Rotating before bounding: seven Pauli strings on five qubits

Each site has a spin ½ with Pauli matrices X, Y, Z, and a string is a product of these. Enclose the lowest eigenvalue E₀ of
  (a) H = −2Z₃ − Y₃ + X₄ − 2X₁X₄ + X₂X₄ + Y₁Z₂X₃ + 2Z₁Y₄X₅
  (b) H = 2Z₃ − Y₃ + 3X₄ + 2X₁X₄ + X₂X₄ − 2Y₁Z₂X₃ − Z₁Y₄X₅
  (c) H = −Z₃ − Y₃ + X₄ − X₁X₄ − X₂X₄ − Y₁Z₂X₃ + Z₁Y₄X₅

Bounds, including intermediate ones, are rounded outwards (lower ones down, upper ones up). Percentages come from the rounded numbers as printed.

(a) A sum Σ aP of mutually anticommuting strings squares to Σ a², so it is at least −√(Σ a²). Splitting the terms into such groups,
  Y₁Z₂X₃ − 2Z₃ − Y₃ ≥ −√(1 + 4 + 1) = −√6
  X₂X₄ + 2Z₁Y₄X₅ ≥ −√(1 + 4) = −√5
  X₄ − 2X₁X₄ ≥ −3 (term by term)
and E₀ ≥ −3 − √5 − √6 ≥ −7.6856.

A unitary U = exp(iθG/2) keeps the spectrum but changes this bound, so G and θ can be chosen to improve it. A string P that anticommutes with G becomes U†PU = cP + i·sPG, where c = cos θ and s = sin θ. G = Z₁Z₄X₅ with c = 0.96, s = 0.28 sends
  X₄ → 0.96X₄ + 0.28Z₁Y₄X₅, X₂X₄ → 0.96X₂X₄ + 0.28Z₁X₂Y₄X₅, Y₁Z₂X₃ → 0.96Y₁Z₂X₃ − 0.28X₁Z₂X₃Z₄X₅, 2Z₁Y₄X₅ → 1.92Z₁Y₄X₅ − 0.56X₄
and gives H′ = −2Z₃ − Y₃ + 0.4X₄ + 2.2Z₁Y₄X₅ − 2X₁X₄ + 0.96X₂X₄ + 0.28Z₁X₂Y₄X₅ + 0.96Y₁Z₂X₃ − 0.28X₁Z₂X₃Z₄X₅.

Grouping again,
  0.96Y₁Z₂X₃ + 0.96X₂X₄ + 2.2Z₁Y₄X₅ ≥ −2.586
  −2Z₃ − Y₃ − 0.28X₁Z₂X₃Z₄X₅ ≥ −2.254
  0.4X₄ + 0.28Z₁X₂Y₄X₅ ≥ −0.489
  −2X₁X₄ ≥ −2
so E₀ ≥ −7.329.

For an upper bound, use the original H and start from the uniform mixture with X₁ = X₄ = −1, X₂ = Z₃ = 1. Apply U in turn for
  G = Z₁Z₄X₅, c₁ = 21/29, s₁ = −20/29
  G = X₃, c₂ = 15/17, s₂ = 8/17
  G = Z₁Z₂X₃X₄, c₃ = 40/41, s₃ = 9/41
Only products of the fixed strings have nonzero means in the starting state, so ⟨Z₃⟩ = c₂c₃ = 600/697, ⟨Y₃⟩ = s₂c₃ = 320/697, ⟨X₄⟩ = −c₁ = −21/29, ⟨X₁X₄⟩ = c₃ = 40/41, ⟨X₂X₄⟩ = −c₁c₃ = −840/1189, ⟨Y₁Z₂X₃⟩ = −s₃ = −9/41, ⟨Z₁Y₄X₅⟩ = s₁c₃ = −800/1189. This gives ⟨H⟩ = −2·(600/697) − 320/697 − 21/29 − 2·(40/41) − 840/1189 − 9/41 + 2·(−800/1189) = −3514/493 ≤ −7.1277.

Hence −7.329 ≤ E₀ ≤ −7.1277, a gap of 2.8% of the trial energy's depth below the spectrum's mean (at 0). Numerically (uncertified) E₀ ≈ −7.1439, so the lower bound has 92% of the slack.

(b) Grouping the terms,
  −2Y₁Z₂X₃ + 2Z₃ − Y₃ ≥ −√(4 + 4 + 1) = −3
  3X₄ − Z₁Y₄X₅ ≥ −√(9 + 1) = −√10
  2X₁X₄ + X₂X₄ ≥ −3 (term by term)
and E₀ ≥ −6 − √10 ≥ −9.1623.

G = Z₁Z₂X₃X₄ with c = 0.6, s = 0.8 sends
  2Z₃ → 1.2Z₃ − 1.6Z₁Z₂Y₃X₄, −Y₃ → −0.6Y₃ − 0.8Z₁Z₂Z₃X₄, 2X₁X₄ → 1.2X₁X₄ + 1.6Y₁Z₂X₃, X₂X₄ → 0.6X₂X₄ + 0.8Z₁Y₂X₃, −2Y₁Z₂X₃ → −1.2Y₁Z₂X₃ + 1.6X₁X₄, −Z₁Y₄X₅ → −0.6Z₁Y₄X₅ − 0.8Z₂X₃Z₄X₅
and gives H′ = 1.2Z₃ − 1.6Z₁Z₂Y₃X₄ − 0.6Y₃ − 0.8Z₁Z₂Z₃X₄ + 3X₄ + 2.8X₁X₄ + 0.4Y₁Z₂X₃ + 0.6X₂X₄ + 0.8Z₁Y₂X₃ − 0.6Z₁Y₄X₅ − 0.8Z₂X₃Z₄X₅.

Grouping again,
  0.4Y₁Z₂X₃ + 0.6X₂X₄ ≥ −0.722
  0.8Z₁Y₂X₃ + 1.2Z₃ − 0.6Y₃ ≥ −1.563
  3X₄ − 0.8Z₂X₃Z₄X₅ − 0.6Z₁Y₄X₅ ≥ −3.163
  2.8X₁X₄ − 0.8Z₁Z₂Z₃X₄ − 1.6Z₁Z₂Y₃X₄ ≥ −3.323
so E₀ ≥ −8.771.

For an upper bound, use the original H and start from the uniform mixture with X₁ = X₂ = 1, Z₃ = X₄ = −1. Apply U in turn for
  G = Y₁Z₂Y₃, c₁ = 12/13, s₁ = 5/13
  G = X₃, c₂ = 15/17, s₂ = −8/17
  G = Z₁X₂Z₄X₅, c₃ = 40/41, s₃ = 9/41
Then ⟨Z₃⟩ = −c₁c₂ = −180/221, ⟨Y₃⟩ = −c₁s₂ = 96/221, ⟨X₄⟩ = −c₃ = −40/41, ⟨X₁X₄⟩ = −c₁ = −12/13, ⟨X₂X₄⟩ = −c₁c₃ = −480/533, ⟨Y₁Z₂X₃⟩ = s₁ = 5/13, ⟨Z₁Y₄X₅⟩ = c₁s₃ = 108/533. This gives ⟨H⟩ = 2·(−180/221) − 96/221 + 3·(−40/41) + 2·(−12/13) − 480/533 − 2·(5/13) − 108/533 = −6070/697 ≤ −8.7087.

Hence −8.771 ≤ E₀ ≤ −8.7087, a gap of 0.72% of the trial energy's depth below the spectrum's mean (at 0). Numerically E₀ ≈ −8.7193, so the lower bound has 83% of the slack.

(c) Grouping the terms,
  −Y₁Z₂X₃ − Z₃ − Y₃ ≥ −√(1 + 1 + 1) = −√3
  −X₂X₄ + Z₁Y₄X₅ ≥ −√(1 + 1) = −√2
  X₄ − X₁X₄ ≥ −2 (term by term)
and E₀ ≥ −2 − √2 − √3 ≥ −5.1463.

G = Z₁Z₄X₅ with c = 0.6, s = −0.8 sends
  X₄ → 0.6X₄ − 0.8Z₁Y₄X₅, −X₂X₄ → −0.6X₂X₄ + 0.8Z₁X₂Y₄X₅, −Y₁Z₂X₃ → −0.6Y₁Z₂X₃ − 0.8X₁Z₂X₃Z₄X₅, Z₁Y₄X₅ → 0.6Z₁Y₄X₅ + 0.8X₄
and gives H′ = −Z₃ − Y₃ + 1.4X₄ − 0.2Z₁Y₄X₅ − X₁X₄ − 0.6X₂X₄ + 0.8Z₁X₂Y₄X₅ − 0.6Y₁Z₂X₃ − 0.8X₁Z₂X₃Z₄X₅.

Grouping again,
  −0.6Y₁Z₂X₃ − Z₃ − Y₃ ≥ −1.537
  1.4X₄ − 0.8X₁Z₂X₃Z₄X₅ + 0.8Z₁X₂Y₄X₅ ≥ −1.8
  −X₁X₄ ≥ −1
  −0.6X₂X₄ − 0.2Z₁Y₄X₅ ≥ −0.633
so E₀ ≥ −4.97.

For an upper bound, use the original H and start from the uniform mixture with X₁ = X₂ = X₄ = −1, Z₃ = 1. Apply U in turn for
  G = X₃, c₁ = 21/29, s₁ = 20/29
  G = Z₁Z₄X₅, c₂ = 15/17, s₂ = −8/17
  G = Z₁Z₂X₃X₄, c₃ = 24/25, s₃ = −7/25
Then ⟨Z₃⟩ = c₁c₃ = 504/725, ⟨Y₃⟩ = s₁c₃ = 96/145, ⟨X₄⟩ = −c₂ = −15/17, ⟨X₁X₄⟩ = c₃ = 24/25, ⟨X₂X₄⟩ = c₂c₃ = 72/85, ⟨Y₁Z₂X₃⟩ = −s₃ = 7/25, ⟨Z₁Y₄X₅⟩ = s₂c₃ = −192/425. This gives ⟨H⟩ = −504/725 − 96/145 − 15/17 − 24/25 − 72/85 − 7/25 − 192/425 ≤ −4.7784.

Hence −4.97 ≤ E₀ ≤ −4.7784, a gap of 4.0% of the trial energy's depth below the spectrum's mean (at 0). Numerically E₀ ≈ −4.7832, so the lower bound has 97% of the slack.